The best order of 7 unequal ions in a linear harmonic trap

7 classical particles move on the x axis: 5 of kind A (charge q = 1, trap energy 0.5x² − 0.5x), 1 of kind B (charge q = 2, trap energy x²) and 1 of kind C (charge q = 3, trap energy 1.5x² − 0.3x). A pair at distance r adds qq′/r. Find the order in the ground state, and enclose its energy E₀.

Bounds, including the cost of other orders, are rounded outwards (lower ones down, upper ones up), and the closest rival's energy down and its slack up. Percentages come from the printed bounds.

In a fixed order each pair energy is convex in x′ − x, so it lies above its tangent at trial positions, a constant force qq′/r². The particles then decouple. With G the net force on one from the others and the linear term, minimizing kx²/2 − Gx, where k = q, gives E ≥ E_trial − Σ (kx − G)²/(2k) for that whole order. Take BCAAAAA at −2, −0.61, 0.39, 1.03, 1.68, 2.36, 3.16. For each later particle, a row gives the distance, the pair energy and the force on that particle.
B₁ | 1.39, 4.3165, 3.1054 | 2.39, 0.8368, 0.3501 | 3.03, 0.6601, 0.2178 | 3.68, 0.5435, 0.1477 | 4.36, 0.4587, 0.1052 | 5.16, 0.3876, 0.0751
C₂ | 1, 3, 3 | 1.64, 1.8293, 1.1154 | 2.29, 1.31, 0.5721 | 2.97, 1.0101, 0.3401 | 3.77, 0.7958, 0.2111
A₃ | 0.64, 1.5625, 2.4414 | 1.29, 0.7752, 0.6009 | 1.97, 0.5076, 0.2577 | 2.77, 0.361, 0.1303
A₄ | 0.65, 1.5385, 2.3669 | 1.33, 0.7519, 0.5653 | 2.13, 0.4695, 0.2204
A₅ | 0.68, 1.4706, 2.1626 | 1.48, 0.6757, 0.4565
A₆ | 0.8, 1.25, 1.5625
particle | G | kx | slack
B₁ | −4.0013 | −4 | 4.2×10⁻⁷
C₂ | −1.8333 | −1.83 | 1.8×10⁻⁶
A₃ | 0.4198 | 0.39 | 0.00044
A₄ | 1.122 | 1.03 | 0.0042
A₅ | 1.5685 | 1.68 | 0.0062
A₆ | 2.3684 | 2.36 | 3.5×10⁻⁵
A₇ | 3.1559 | 3.16 | 8.4×10⁻⁶
The rows' pair energies sum to 7.2032 + 7.9452 + 3.2063 + 2.7599 + 2.1463 + 1.25, and the trap adds 10.2265. The minimum for BCAAAAA is therefore in [34.726, 34.738].

trial for BCAAAAA | lower | upper | gap/E₀
equal spacing 0.9 from −1.8, matched to the equilibrium | 19 | 38 | 55%
equilibrium rounded to 0.1 | 34.21 | 34.77 | 1.6%
equilibrium rounded to 0.01 | 34.726 | 34.738 | 0.035%
equilibrium rounded to 0.001 | 34.736660 | 34.736687 | 7.8×10⁻⁵%

The closest rival, BACAAAA, taken at −2.03, −1.04, −0.04, 0.96, 1.62, 2.32, 3.12, has the unbalanced forces −0.051, 0.043, 0.007, −0.037, 0.071, −0.068, 0.035, so it can't go below its energy less its slack, 35.118 − 0.008 = 35.11. Certifying all 42 orders at their equilibria, in interval arithmetic, took 0.08 s. The table has the lowest 14 and the highest two.
rank | order | spacings | E, at least
1 | BCAAAAA | 1.39, 1.00, 0.64, 0.64, 0.68, 0.80 | 34.736684
2 | BACAAAA | 1.00, 1.00, 1.00, 0.66, 0.69, 0.81 | 35.117
3 | CBAAAAA | 1.27, 0.85, 0.63, 0.64, 0.68, 0.80 | 35.405
4 | ABCAAAA | 1.00, 1.26, 1.01, 0.67, 0.70, 0.81 | 35.531
5 | BAACAAA | 0.97, 0.67, 0.93, 1.03, 0.72, 0.82 | 35.717
6 | CABAAAA | 1.06, 0.81, 0.83, 0.65, 0.69, 0.80 | 35.86
7 | ACBAAAA | 1.18, 1.20, 0.85, 0.66, 0.69, 0.81 | 35.97
8 | ABACAAA | 0.99, 0.89, 0.96, 1.03, 0.72, 0.82 | 36.07
9 | CAABAAA | 1.05, 0.63, 0.77, 0.86, 0.70, 0.81 | 36.43
10 | ACABAAA | 1.18, 1.00, 0.80, 0.87, 0.71, 0.81 | 36.49
11 | BAAACAA | 0.96, 0.65, 0.62, 0.91, 1.10, 0.85 | 36.51
12 | AABCAAA | 0.79, 0.85, 1.20, 1.04, 0.72, 0.82 | 36.56
13 | AACBAAA | 0.80, 1.01, 1.17, 0.89, 0.71, 0.82 | 36.84
14 | ABAACAA | 0.98, 0.87, 0.63, 0.92, 1.11, 0.85 | 36.85
41 | AAAAACB | 0.77, 0.65, 0.60, 0.59, 0.88, 1.28 | 41.12
42 | AAAAABC | 0.77, 0.65, 0.60, 0.58, 0.73, 1.21 | 41.27
The first equilibrium's energy is at most 34.736685. So 34.736684 ≤ E₀ ≤ 34.736685, and the ground state is BCAAAAA. Any other order costs at least 0.38 more, about 1.1% of E₀.